Frustrating spins 1/2 and 5/2 on an 11-site fragment of the face-centred cubic lattice

Sites 1…7, 10, 11 have spin s = 1/2; sites 8, 9 have spin s = 5/2. H = Σ J Sᵢ·Sⱼ over 20 bonds:
J = 1 on 1–3, 2–4, 3–5, 3–8, 4–5, 4–9, 5–10, 5–11, 6–10, 7–11, 8–10, 9–11
J = x on 1–5, 1–6, 2–5, 2–7, 3–10, 4–11, 5–6, 5–7
As x rises from 0, bound the first point x* at which the ground state's total spin changes.

Bounds are rounded outwards (lower ones down, upper ones up), and the intercepts and slopes of the states' lines are rounded up. Percentages come from the printed bounds.

Write H = A + xB. For x ≤ 0, Lieb–Mattis applies to the sublattices {1,2,5…9} and {3,4,10,11}, of spins 5×1/2 + 2×5/2 = 15/2 and 4×1/2 = 2, so S = 11/2. Let E be the lowest energy with S = 11/2, and F that of the other 9 sectors. Certified diagonalization (0.2 s) gives, at x = 0:
S | multiplets | energy ≥ | slope ⟨B⟩ ≤
3/2 | 419 | −8.361 | 1.079
5/2 | 482 | −8.507 | 1.277
7/2 | 464 | −8.648 | 1.475
9/2 | 382 | −8.786 | 1.675
11/2 | 256 | −8.921 | 1.880
13/2 | 130 | −5.535 | 1.873
15/2 | 46 | −1.915 | 1.894
17/2 | 10 | 2.370 | 1.849
The 2 sectors left out have energy ≥ −8.212.

Split B into solvable pieces, with S(…) summing spins:
  0.5 S(1,5,6)² ≥ 0.5×(1/2)×(3/2) = 0.375; likewise S(2,5,7)²
  S₃·S₁₀ ≥ −(1/2)×(1/2 + 1) = −0.75; likewise S₄·S₁₁
Subtract the squares' s(s+1) terms, 3×0.75 = 2.25. So B ≥ 2×0.375 − 2×0.75 − 2.25 = −3. By Weyl, F ≥ −8.786 − 3x while E's state at x = 0 gives E ≤ −8.92 + 1.88x, so x* ≥ 0.134/4.88 ≥ 0.0274.

E and F are concave, so they lie above their chords and below their states' lines ⟨A⟩ + x⟨B⟩. The spin holds while one of E's lines is under F's chords, and has changed once one of F's lines is under E's chords. A coarse scan first finds the spin changed at x = 0.5, so start there.
x = 0.5: E ≥ −8 with line −8.894 + 1.79x, and F ≥ −8.566 (S = 7/2) with line −8.054 − 1.022x.
  −8.92 + 1.88x minus F's chord is −0.134 at 0 and 0.586 at 0.5, so x* ≥ 0.5×0.134/0.72 ≥ 0.093.
  −8.054 − 1.022x minus E's chord is 0.867 at 0 and −0.565 at 0.5, so x* ≤ 0.5×0.867/1.432 ≤ 0.31.
x = 0.2: E ≥ −8.547 with line −8.917 + 1.853x, and F ≥ −8.458 (S = 9/2) with line −8.778 + 1.608x.
  [0, 0.2] is safe: at worst, at 0.2, −8.546 < −8.458.
  −8.917 + 1.853x minus F's chord is −0.0884 at 0.2 and 0.5755 at 0.5, so x* ≥ 0.2 + 0.3×0.0884/0.6639 ≥ 0.239.
  −8.054 − 1.022x minus E's chord is 0.2886 at 0.2 and −0.565 at 0.5, so x* ≤ 0.2 + 0.3×0.2886/0.8536 ≤ 0.302.
x = 0.35: E ≥ −8.271 with line −8.909 + 1.826x, and F ≥ −8.413 (S = 7/2) with line −8.055 − 1.02x.
  −8.917 + 1.853x minus F's chord is −0.0884 at 0.2 and 0.14455 at 0.35, so x* ≥ 0.2 + 0.15×0.0884/0.23295 ≥ 0.256.
  −8.055 − 1.02x minus E's chord is 0.288 at 0.2 and −0.141 at 0.35, so x* ≤ 0.2 + 0.15×0.288/0.429 ≤ 0.301.
x = 0.28: E ≥ −8.4 with line −8.914 + 1.839x, and F ≥ −8.373 (S = 9/2) with line −8.484 + 0.4x.
  [0.2, 0.28] is safe: at worst, at 0.28, −8.399 < −8.373.
  −8.914 + 1.839x minus F's chord is −0.02608 at 0.28 and 0.14265 at 0.35, so x* ≥ 0.28 + 0.07×0.02608/0.16873 ≥ 0.2908.
  −8.484 + 0.4x minus E's chord is 0.028 at 0.28 and −0.073 at 0.35, so x* ≤ 0.28 + 0.07×0.028/0.101 ≤ 0.2995.
x = 0.305: E ≥ −8.3533 with line −8.9126 + 1.8341x, and F ≥ −8.3669 (S = 7/2) with line −8.0558 − 1.0197x.
  −8.9126 + 1.8341x minus F's chord is −0.026052 at 0.28 and 0.0137005 at 0.305, so x* ≥ 0.28 + 0.025×0.026052/0.0397525 ≥ 0.2963.
  −8.484 + 0.4x minus E's chord is 0.028 at 0.28 and −0.0087 at 0.305, so x* ≤ 0.28 + 0.025×0.028/0.0367 ≤ 0.2991.
x = 0.298: E ≥ −8.3662 with line −8.913 + 1.8354x, and F ≥ −8.365 (S = 9/2) with line −8.4835 + 0.3981x.
  [0.28, 0.298] is safe: at worst, at 0.298, −8.366 < −8.365.
  −8.913 + 1.8354x minus F's chord is −0.0010508 at 0.298 and 0.013697 at 0.305, so x* ≥ 0.298 + 0.007×0.0010508/0.0147478 ≥ 0.2984.
  −8.4835 + 0.3981x minus E's chord is 0.0013338 at 0.298 and −0.0087795 at 0.305, so x* ≤ 0.298 + 0.007×0.0013338/0.0101133 ≤ 0.2990.

So 0.2984 ≤ x* ≤ 0.2990. The width is 0.20% of the lower end, and Weyl's bound reached 9.2% of that end. To first order in x, S = 9/2 would cross at (−8.786 + 8.921)/(1.88 − 1.675) ≈ 0.659. Classical spins start to cant near 0.282. Further diagonalization finds a ground state with S = 9/2 at x = 0.3; S = 7/2 at x = 0.5, 1, 1.5, 2 and 3; S = 9/2 at x = 5 and 10.